Glauber dynamics of the Ising antiferromagnet in a field on the square lattice

Every site of the square lattice (each site has 4 neighbours) has a spin + or −. A configuration's weight has a factor 1/2 per bond with equal spins and 5 per +. At rate 1 each site is redrawn given the rest. Bound the generator's least nonzero decay rate Δ, for all large periodic systems whose sides are multiples of 6 cells.

All bounds and ranges are rounded outwards (lower limits down, upper ones up). The percentage width comes from the printed bounds.

Dobrushin's bound. A one-site difference between two coupled copies heals at rate 1. It spreads to a neighbour no faster than its influence, the total variation by which it changes that neighbour's law. So Δ ≥ 1 − Σ influence. Throughout, outside neighbours are treated as independent, even if shared or adjacent, which only adds cases. A site's law, as one neighbour (the partner) changes, with one row for each value of its odds:
other neighbours | odds +:− without the partner | P(+) if the partner is +, − | influence
+++ | 5:8 | 5/21, 5/9 | 20/63
++− | 5:2 | 5/9, 5/6 | 5/18
+−− | 10:1 | 5/6, 20/21 | 5/42
−−− | 40:1 | 20/21, 80/81 | 20/567
Here 1 − (4·20/63) is −17/63, so it fails.

Pairs. Minus the generator is a sum H of projectors hₓ = 1 − (conditional average over site x), which commute unless adjacent, so H² ≥ H + Σ{h,h′} over bonds. Also {h,h′} ≥ −c(h + h′), with c the two sites' maximal correlation given the rest. The largest distinct values:
their odds without each other | joint weights | c²
5:8, 5:8 | [[25,80], [80,64]] | 4800²/(105·144·105·144) = 400/3969
So the largest c equals the largest influence, and this gains nothing on Dobrushin.

Clusters. A semidefinite program shares the products in H² among the bonds and the connected sets of k sites, so that each set's Σb{h,h′} + Σah is ≥ 0 for every boundary. Then Δ ≥ 1 − Σa, summed over the sets that contain a site.
k | shapes | boundary cases | Δ ≥ (each a constant) | Δ ≥ (each a depends on the neighbours) | unknowns in the latter | seconds
2 | 1 | 10 | fails (≈ −0.27) | fails (≈ −0.052) | 8 | 0.02
3 | 1 | 40 | fails (≈ −0.22) | fails (≈ −0.0095) | 27 | 0.06
4 | 3 | 149 | fails (≈ −0.11) | 0.0117 | 61 | 0.9
5 | 4 | 663 | fails (≈ −0.035) | 0.0290 | 153 | 34
Without the positive products of non-neighbours, k = 5 gives none.

Upper bound. Δ ≤ ⟨H²⟩/⟨H⟩ for any test function. Take Σεₓuₓ, with u = 1, −1 on +, − and ε alternating in sign. With dₓ = hₓuₓ, the ratio is 1 + 2Σ_bonds Re(ε*ε′)⟨dd′⟩/Σ_sites |ε|²⟨d²⟩. Each average lies between its extremes over all boundary conditions of a surrounding patch:
patch | ⟨d²⟩ | ⟨dd′⟩ | Δ ≤
8 sites (0.01 s) | 0.307 to 0.806 | 0.077 to 0.252 | 0.618
10 sites (0.01 s) | 0.319 to 0.779 | 0.079 to 0.237 | 0.595
14 sites (0.02 s) | 0.335 to 0.764 | 0.084 to 0.211 | 0.561
20 sites (0.3 s) | 0.416 to 0.759 | 0.09 to 0.181 | 0.526
Per cell, the last is 1 + (−4·0.09)/(0.759). So 0.0290 ≤ Δ ≤ 0.526, a width of 94% of the upper bound.